Contact forces on a line: energy bounds for ABCD with masses 2 : 4 : 1 : 1

Particles on a continuous line, at zero total momentum, have H = Σpᵢ²/2mᵢ − Σgᵢⱼ δ(xᵢ − xⱼ), with ħ = 1, masses m_A = 2, m_B = 4, m_C = 1 and m_D = 1, and couplings g_AB = 3, g_AC = −1, g_AD = 4, g_BC = 1, g_BD = 1 and g_CD = 2. Bound the bottom E of the spectrum of ABCD, and test its stability.

Bounds given as decimals are rounded outwards (lower ones down, upper ones up), and decimal values of ε down. Percentages come from the printed numbers.

Pairs. If the kinetic energy is shared out as Σaᵢⱼpᵢⱼ², with pᵢⱼ conjugate to xᵢ − xⱼ, each attractive pair contributes at least −g²/4a. With μ the reduced mass, the naive a = 1/(6μ) drops the pairs' overall motion, and Hall and Post's a = (mᵢ + mⱼ)/(2μΣm) does not. Their optimized version also mixes spectators' momenta into each pᵢⱼ (particles are numbered alphabetically). Percentages are gaps to the best upper bound, relative to its size.
The attractive pairs AB, AD, BC, BD and CD get a = (1/8, 1/4, 5/24, 5/24, 1/3) and E ≥ −18 − 16 − 6/5 − 6/5 − 3 = −197/5 (156%), or a = (9/32, 9/32, 25/64, 25/64, 1/4) and E ≥ −8 − 128/9 − 16/25 − 16/25 − 4 ≥ −27.51 (79%). With p₁₂ = (p₁ − p₂)/2 − (9/76)p₃ + (9/152)p₄, p₁₄ = (p₁ − p₄)/2 + (36/139)p₂ + (16/139)p₃, p₂₃ = (p₂ − p₃)/2 + (80/189)p₁ + (10/27)p₄, p₂₄ = (p₂ − p₄)/2 + (63/296)p₁ + (25/148)p₃ and p₃₄ = (p₃ − p₄)/2 − (257/856)p₁ − (115/428)p₂, the shares can be a = (0.3263, 0.5878, 0.2452, 0.1527, 0.5129), rounded down, and E ≥ −18.31 (19%).

Orderings. Cut space into the orderings of the particles, and split each contact's g into shares y and y′ for the two orderings that meet there. In one ordering, give the particles numbers u that step up by y from left to right. Completing the squares |∂ᵢΨ + 2mᵢuᵢΨ|², with Σmu shifted to 0, absorbs those shares and leaves the energy ε = −2[Σmu² − (Σmu)²/Σm], so E ≥ min ε. One choice is y = g/2. Another is Barta's, 2mᵢuᵢ = −∂ᵢ ln ψ for ψ = exp(−Σκᵢⱼ|xᵢ − xⱼ|) with κ = μg, and then ε is ψ's local energy. Mirror images are counted together.
Here κ = 4 (AB), −2/3 (AC), 8/3 (AD), 4/5 (BC), 4/5 (BD) and 1 (CD).
ordering | ε for y = g/2 | 2mu from ψ | its ε
ABCD | −55/4 | −6, 12/5, −13/15, 67/15 | −20.08
ABDC | −55/4 | −6, 12/5, 37/15, 17/15 | −13.41
ACBD | −1 | −6, −37/15, 4, 67/15 | −24.02
ACDB | −5 | −6, −37/15, 43/15, 28/5 | −20.08
ADBC | −79/4 | −6, 13/15, 4, 17/15 | −12.02
ADCB | −135/4 | −6, 13/15, −7/15, 28/5 | −13.41
BACD | −10 | −28/5, 2, −13/15, 67/15 | −15.28
BADC | −175/4 | −28/5, 2, 37/15, 17/15 | −8.61
BCAD | −111/16 | −28/5, 7/15, 2/3, 67/15 | −14.12
BDAC | −311/16 | −28/5, −43/15, 22/3, 17/15 | −22.12
CABD | −135/16 | −17/15, −22/3, 4, 67/15 | −26.07
CBAD | −25 | −17/15, −4, 2/3, 67/15 | −12.73
Halving is limited by BADC, where u = (0, 3/2, 7/2, 9/2) and E ≥ −2[37 − 11²/8] = −175/4 (184%). Barta's choice is limited by CABD, and gives E ≥ −26.07 (69%).

Best shares. Maximizing min ε, with y + y′ ≥ g at each contact, is a convex problem, whose solution is rounded here. The last column compares its multipliers with the orderings' probabilities in the best one-term trial state, each rounded so that they add up to 1.
ordering | y | ε | probability
ABCD | 1.639, −0.596, 2.247 | −15.68 | 0.068 / 0.052
ABDC | 1.824, 1.013, −0.247 | −15.67 | 0.131 / 0.146
ACBD | −0.041, 1.596, 1.359 | −15.66 | 0.032 / 0.028
ACDB | 0.007, 2.314, −0.359 | −15.69 | 0.020 / 0.020
ADBC | 2.251, −0.013, 0.234 | −15.68 | 0.102 / 0.110
ADCB | 1.955, −0.314, 0.766 | −15.67 | 0.026 / 0.028
BACD | 1.361, −1.109, 2.64 | −15.67 | 0.063 / 0.055
BADC | 1.176, 1.5, −0.64 | −15.67 | 0.118 / 0.153
BCAD | 0.919, 0.109, 2.045 | −15.66 | 0.037 / 0.041
BDAC | −0.273, 2.5, −1.007 | −15.68 | 0.095 / 0.083
CABD | −0.959, 1.842, 1.273 | −15.66 | 0.153 / 0.119
CBAD | 0.081, 1.158, 1.749 | −15.67 | 0.155 / 0.165
So E ≥ −15.69, and with six decimals in y, E ≥ −15.67 (1.8%, 0.1 s).

Upper bounds. The state exp(−Σ c × gap between neighbours) is continuous if each rate c depends only on the two groups that the gap separates, and an ordering then has weight Π1/c, as does its mirror image.
Barta's ψ has c = 6 (A|BCD), 28/5 (B|ACD), 17/15 (C|ABD), 67/15 (D|ABC), 18/5 (AB|CD), 127/15 (AC|BD) and 77/15 (AD|BC), and the weighted mean of its unrounded ε gives E ≤ −14.87. Rates (6.3, 6, 1.5, 4.2, 4.3, 7.9, 5.7) give −15.23, and a sum of six such terms gives −15.39 (3.3 s).

Result. The same method bounds the fragments, whose energies are the break-up thresholds. For the whole cluster, −15.67 ≤ E ≤ −15.39. The thresholds obey E(ABD) ≥ −14.07, E(CD) + E(AB) ≥ −7.00, E(ACD) ≥ −6.07 and E(ABC) ≥ −6.02, and the rest are no lower than the last, so ABCD is stable by at least 1.3.